Glauber dynamics of the Ising ferromagnet in a field on the square–octagon lattice

Every site of the square–octagon lattice (each site has 2 square bonds and 1 linking bond) has a spin + or −. A configuration's weight has a factor 5/2 per bond with equal spins and 2 per +. At rate 1 each site is redrawn given the rest. Bound the generator's least nonzero decay rate Δ, for all large periodic systems whose sides are multiples of 6 cells.

All bounds and ranges are rounded outwards (lower limits down, upper ones up). The percentage width comes from the printed bounds.

Dobrushin's bound. A one-site difference between two coupled copies heals at rate 1. It spreads to a neighbour no faster than its influence, the total variation by which it changes that neighbour's law. So Δ ≥ 1 − Σ influence. Throughout, outside neighbours are treated as independent, even if shared or adjacent, which only adds cases. A site's law, as one neighbour (the partner) changes, with one row for each value of its odds:
other neighbours | odds +:− without the partner | P(+) if the partner is +, − | influence
square bond:
square +, linking + | 25:2 | 125/129, 5/6 | 35/258
square +, linking − | 2:1 | 5/6, 4/9 | 7/18
square −, linking − | 8:25 | 4/9, 16/141 | 140/423
linking bond:
square ++ | 25:2 | 125/129, 5/6 | 35/258
square +− | 2:1 | 5/6, 4/9 | 7/18
square −− | 8:25 | 4/9, 16/141 | 140/423
Here 1 − (2·7/18 + 1·7/18) is −1/6, so it fails.

Pairs. Minus the generator is a sum H of projectors hₓ = 1 − (conditional average over site x), which commute unless adjacent, so H² ≥ H + Σ{h,h′} over bonds. Also {h,h′} ≥ −c(h + h′), with c the two sites' maximal correlation given the rest. The largest distinct values:
bond | their odds without each other | joint weights | c²
square | 2:1, 2:1 | [[20,4], [4,5]] | 84²/(24·9·24·9) = 49/324
linking | 2:1, 2:1 | [[20,4], [4,5]] | 84²/(24·9·24·9) = 49/324
So the largest c on each bond equals the largest influence, and this gains nothing on Dobrushin.

Clusters. A semidefinite program shares the products in H² among the bonds and the connected sets of k sites, so that each set's Σb{h,h′} + Σah is ≥ 0 for every boundary. Then Δ ≥ 1 − Σa, summed over the sets that contain a site.
k | shapes | boundary cases | Δ ≥ (each a constant) | Δ ≥ (each a depends on the neighbours) | unknowns in the latter | seconds
2 | 2 | 12 | fails (≈ −0.17) | fails (≈ −0.0042) | 12 | 0.02
3 | 2 | 42 | fails (≈ −0.13) | 0.0417 | 49 | 0.08
4 | 5 | 114 | fails (≈ −0.0058) | 0.106 | 112 | 0.9
5 | 6 | 306 | 0.00978 | 0.139 | 240 | 14
Without the positive products of non-neighbours, k = 5 gives 0.0366.

Upper bound. Δ ≤ ⟨H²⟩/⟨H⟩ for any test function. Take Σεₓuₓ, with u = 1, −1 on +, − and ε of one sign. With dₓ = hₓuₓ, the ratio is 1 + 2Σ_bonds Re(ε*ε′)⟨dd′⟩/Σ_sites |ε|²⟨d²⟩. Each average lies between its extremes over all boundary conditions of a surrounding patch:
patch | ⟨d²⟩ | ⟨dd′⟩ square | ⟨dd′⟩ linking | Δ ≤
6 sites (0.01 s) | 0.178 to 0.578 | −0.188 to −0.03 | −0.207 to −0.028 | 0.848
10 sites (0.01 s) | 0.189 to 0.462 | −0.154 to −0.032 | −0.135 to −0.031 | 0.795
14 sites (0.02 s) | 0.192 to 0.394 | −0.106 to −0.033 | −0.0994 to −0.0328 | 0.750
20 sites (0.5 s) | 0.194 to 0.296 | −0.0761 to −0.0346 | −0.0705 to −0.0334 | 0.654
Per cell, the last is 1 + (−8·0.0346 − 4·0.0334)/(4·0.296). So 0.139 ≤ Δ ≤ 0.654, a width of 79% of the upper bound.